Extinction rate of a population with infection, infection at distance 2 and erosion

Each site of an infinite chain is empty (0) or holds a particle (1). Strings of adjacent sites change as follows, with * for any site, which stays as it is:
1 → 0 at rate 1
10 → 11 and 01 → 11 at rate 0.5 each
1*0 → 1*1 and 0*1 → 1*1 at rate 0.25 each
10 → 00 and 01 → 00 at rate 1 each
Bound the gap α above the empty state: the supremum of the rates at which the mean particle number decays exponentially from every finite start.

Bounds are rounded outwards (lower ones down, upper ones up). Percentages come from the printed bounds.

Let [w] count the occurrences of a pattern w, with * for any site, and let a prime denote the expected rate of change. Empty sites can be eliminated, as in [10] = [1] − [11]. Then
[1]′ = −1.5[1] + [11] − 0.5[1*1]
[11]′ = [1] − 4.5[11] + [1*1] + 0.5[111] + 0.5[1**1] − 0.25[1*11] − 0.25[11*1]
[1*1]′ = 0.5[1] + [11] − 6.5[1*1] + [111] + [1**1] + 0.5[1*11] + 0.5[11*1] + 0.5[1***1] − 0.5[1*1*1]

Lower bounds. These equations need not close. It is enough to find a combination F, at least a multiple of the particle number, with F′ ≤ −γF in every finite configuration; then α ≥ γ.
- F = [1] has F′ = −1.5[1] + [11] − 0.5[1*1]. On the configurations 1, 11, 101, 111, 1001, 1011, 1101, 1111, −F′/F is 1.50, 1.00, 1.75, 1.00, 1.50, 1.33, 1.33, 1.00. In general −F′ − F = 0.5[010] + 0.5[101] ≥ 0, so α ≥ 1.
- F = 4[1] + [11] has F′ = −5[1] − 0.5[11] − [1*1] + 0.5[111] + 0.5[1**1] − 0.25[1*11] − 0.25[11*1]. On the configurations 1, 11, 101, 111, 1001, 1011, 1101, 1111, −F′/F is 1.25, 1.17, 1.38, 1.18, 1.19, 1.25, 1.25, 1.18. In general −F′ − 1.11F = 0.005[1] + 0.055[010] + [101] + 0.445[111] + 0.5[0001] + 0.25[0101] + 0.25[1010] ≥ 0, so α ≥ 1.11.
- F = 20[1] + 5[11] − [1*1] = 19[1] + 5[11] + [001] + [011] has F′ = −25.5[1] − 3.5[11] + 1.5[1*1] + 1.5[111] + 1.5[1**1] − 1.75[1*11] − 1.75[11*1] − 0.5[1***1] + 0.5[1*1*1]. On the configurations 1, 11, 101, 111, 1001, 1011, 1101, 1111, −F′/F is 1.28, 1.21, 1.27, 1.17, 1.24, 1.23, 1.23, 1.17. In general −F′ − 1.15F = 0.65[01] + 0.35[010] + 0.9[101] + 0.5[0001] + 1.6[0110] + 0.4[1111] + 0.5[00010] + 0.5[01000] + 0.25[01010] + 0.5[10001] + 0.25[11011] ≥ 0, so α ≥ 1.15.

Upper bounds. Ending the process once its particles span more than 3 sites only speeds the decay. The shapes 1, 11, 101, 111 then have the generator G = [[−4.5,1,0.5,0], [4,−6,0,1.5], [6,0,−8.5,1], [0,4,1,−7]]. The vector f = (20, 34, 24, 33) has −Gf = (44, 74.5, 51, 71) ≤ 2.20f, so α ≤ 2.20. Widths 2, 4, 6, 9, 12 with f optimized give 3.12, 1.76, 1.39, 1.244, 1.2176 (the last in 4 s).

An F with F′ ≥ −γF likewise gives α ≤ γ. Linear programs over the patterns up to each length, verified in integers, give:
length | α ≥ | α ≤ | seconds
1 | 1.00 | 2.00 | 0.2
2 | 1.113 | 1.268 | 0.2
3 | 1.176 | 1.228 | 0.2
4 | 1.2046 | 1.2131 | 0.2
5 | 1.2062 | 1.2126 | 0.3
6 | 1.2090 | 1.2124 | 0.8
8 | 1.2111 | 1.2124 | 13

So 1.2111 ≤ α ≤ 1.2124, a width of 0.11% of the upper bound. Counts of single sites reach 82% of the upper bound.